Replacing the long-range repulsion in a C₁₂H₁₂ non-Kekulé diradical with one square by a short-range lower bound

The molecule is C₁₂H₁₂, with the SMILES [CH2]C([CH2])=CC=CC1=CC(C=C)=C1. Its 12 carbons, numbered in that order, have one π orbital each, and the 12 bonds are 1–2–3, 4–5–…–11, 2–4, 7–12 and 9–12. The Hamiltonian is H = −t Σ hᵢⱼ + U Σ nᵢ↑nᵢ↓ + Σ Vᵢⱼ(nᵢ − 1)(nⱼ − 1), where hᵢⱼ = Σσ (c†ᵢσ cⱼσ + h.c.) hops along a bond. Here t = 2.4 eV and U = 8 eV. The geometry is idealized as flat, with bonds of 1.4 Å, regular rings, radial bonds from the rings and 120° angles in the chains; 1–2–4–5, 2–4–5–6, 4–5–6–7, 5–6–7–8 and 12–9–10–11 are trans. The last sum has each pair of atoms once. At r Å apart, Vᵢⱼ is the screened form U/(2√(1 + 0.6117r²)) rounded to 0.01 eV, which at the shortest distances gives 2.70 eV at 1.40 Å, 2.17 eV at 1.98 Å and 1.87 eV at 2.42 Å.

E₀ is the lowest energy of this finite Pariser–Parr–Pople model with 12 π electrons. How much of the repulsion can a short-range model keep, while staying below it as an operator?

Bounds are rounded outwards (lower ones down, upper ones up), and the uniform repulsion W is rounded down. Errors come from the printed numbers.

Up to one-body terms the repulsion is ½Σᵢⱼ Vᵢⱼnᵢnⱼ, with Vᵢᵢ = U. Some of its rows are:
atom 1: 8.00, 2.70, 1.87, 1.87, 1.31, 1.02, 0.82, 0.68, 0.63, 0.54, 0.49, 0.75
atom 2: 2.70, 8.00, 2.70, 2.70, 1.87, 1.31, 1.02, 0.81, 0.76, 0.63, 0.56, 0.92
atom 3: 1.87, 2.70, 8.00, 1.87, 1.66, 1.16, 0.98, 0.78, 0.76, 0.65, 0.56, 0.95
atom 4: 1.87, 2.70, 1.87, 8.00, 2.70, 1.87, 1.31, 0.99, 0.89, 0.72, 0.63, 1.09
atom 5: 1.31, 1.87, 1.66, 2.70, 8.00, 2.70, 1.87, 1.28, 1.15, 0.89, 0.76, 1.53
atom 6: 1.02, 1.31, 1.16, 1.87, 2.70, 8.00, 2.70, 1.77, 1.42, 1.03, 0.89, 1.77

Put xᵢ = nᵢ − 1, so that Σxᵢ = 0; all eigenvalues below are on such neutral vectors. If V − W is positive semidefinite on them, dropping ½x·(V − W)x can only lower the energy. This is Onsager's argument, and it leaves the repulsion W and a one-body potential. The simpler model's ground state, tried in the full H, also gives an upper bound. A uniform on-site W can be as large as V's least eigenvalue, 4.632 eV, whose charge pattern is (0.03, −0.02, 0.01, −0.02, 0.15, −0.26, 0.51, −0.39, 0.51, −0.26, 0.13, −0.39). With W = 4.63 eV, the dropped term's mean in H's numerical ground state is spread over V's eigenvectors as follows.

eigenvalue v | ⟨x²⟩ along it | ½(v − 4.63)⟨x²⟩
4.632 | 0.4999 | 0.0005
4.752 | 0.5265 | 0.032
4.861 | 0.4797 | 0.055
5.126 | 0.4230 | 0.105
5.400 | 0.4023 | 0.155
5.802 | 0.2710 | 0.159
6.023 | 0.2575 | 0.179
6.166 | 0.2278 | 0.175
7.193 | 0.1346 | 0.172
9.046 | 0.0896 | 0.198
12.897 | 0.0368 | 0.152

A small semidefinite program then chooses, for each of three ranges, a W that is positive semidefinite on neutral vectors and makes that mean nearly least, and V − W ⪰ 0 is checked exactly after rounding. The longest-ranged W is not shown. The table has each entry where some W isn't 0.

atom or pair | V | W on-site | W up to one bond
1 | 8.00 | 6.01 | 5.75
2 | 8.00 | 4.21 | 5.70
3 | 8.00 | 5.80 | 6.10
4 | 8.00 | 5.20 | 5.48
5 | 8.00 | 4.33 | 5.12
6 | 8.00 | 5.21 | 5.39
7 | 8.00 | 3.98 | 5.42
8 | 8.00 | 5.06 | 5.59
9 | 8.00 | 4.15 | 4.99
10 | 8.00 | 4.69 | 6.11
11 | 8.00 | 5.46 | 6.47
12 | 8.00 | 5.15 | 5.48
1–2 | 2.70 | 0 | 0.60
2–3 | 2.70 | 0 | 0.66
2–4 | 2.70 | 0 | 0.50
4–5 | 2.70 | 0 | 0.32
5–6 | 2.70 | 0 | 0.32
6–7 | 2.70 | 0 | 0.47
7–8 | 2.70 | 0 | 0.47
7–12 | 2.70 | 0 | 0.40
8–9 | 2.70 | 0 | 0.24
9–10 | 2.70 | 0 | 0.46
9–12 | 2.70 | 0 | 0.24
10–11 | 2.70 | 0 | 1.11

Each interacting model's energy is certified by Barta's inequality in Lieb's cone of spin-reflection-positive states, in about 16 s. The best determinant found, with Sᶻ = 1, gives −19.479 eV, which is 1.655 eV above the last row's upper bound. Errors are measured from that bound, as shares of this correlation energy.

W | largest eigenvalue of V − W | dropped term's mean in H's state | Σ⟨nᵢ↑nᵢ↓⟩ in the simpler model | E₀ ≥ | E₀ ≤ | lower bound's error
none (Hartree) | 12.90 | 9.136 | degenerate | −33.297 | – | 735%
uniform on-site | 8.27 | 1.383 | 1.86 | −22.644 | −20.988 | 91%
on-site | 8.00 | 1.060 | 1.81 | −22.289 | −21.024 | 70%
up to one bond | 6.29 | 0.522 | 1.75 | −21.688 | −21.099 | 33%
up to two bonds | 3.81 | 0.236 | 1.71 | −21.378 | −21.126 | 15%
all of V | 0.00 | 0.000 | 1.67 | −21.135 | −21.134 | –

Cutting V off in the fluctuations x, while keeping the one-body potential, isn't safe. Taking U alone or U and the bonds' Vᵢⱼ as W leaves least eigenvalues of −3.37 and −3.82 eV in V − W, and gives energies of about −17.391 and −20.862 eV, both above E₀.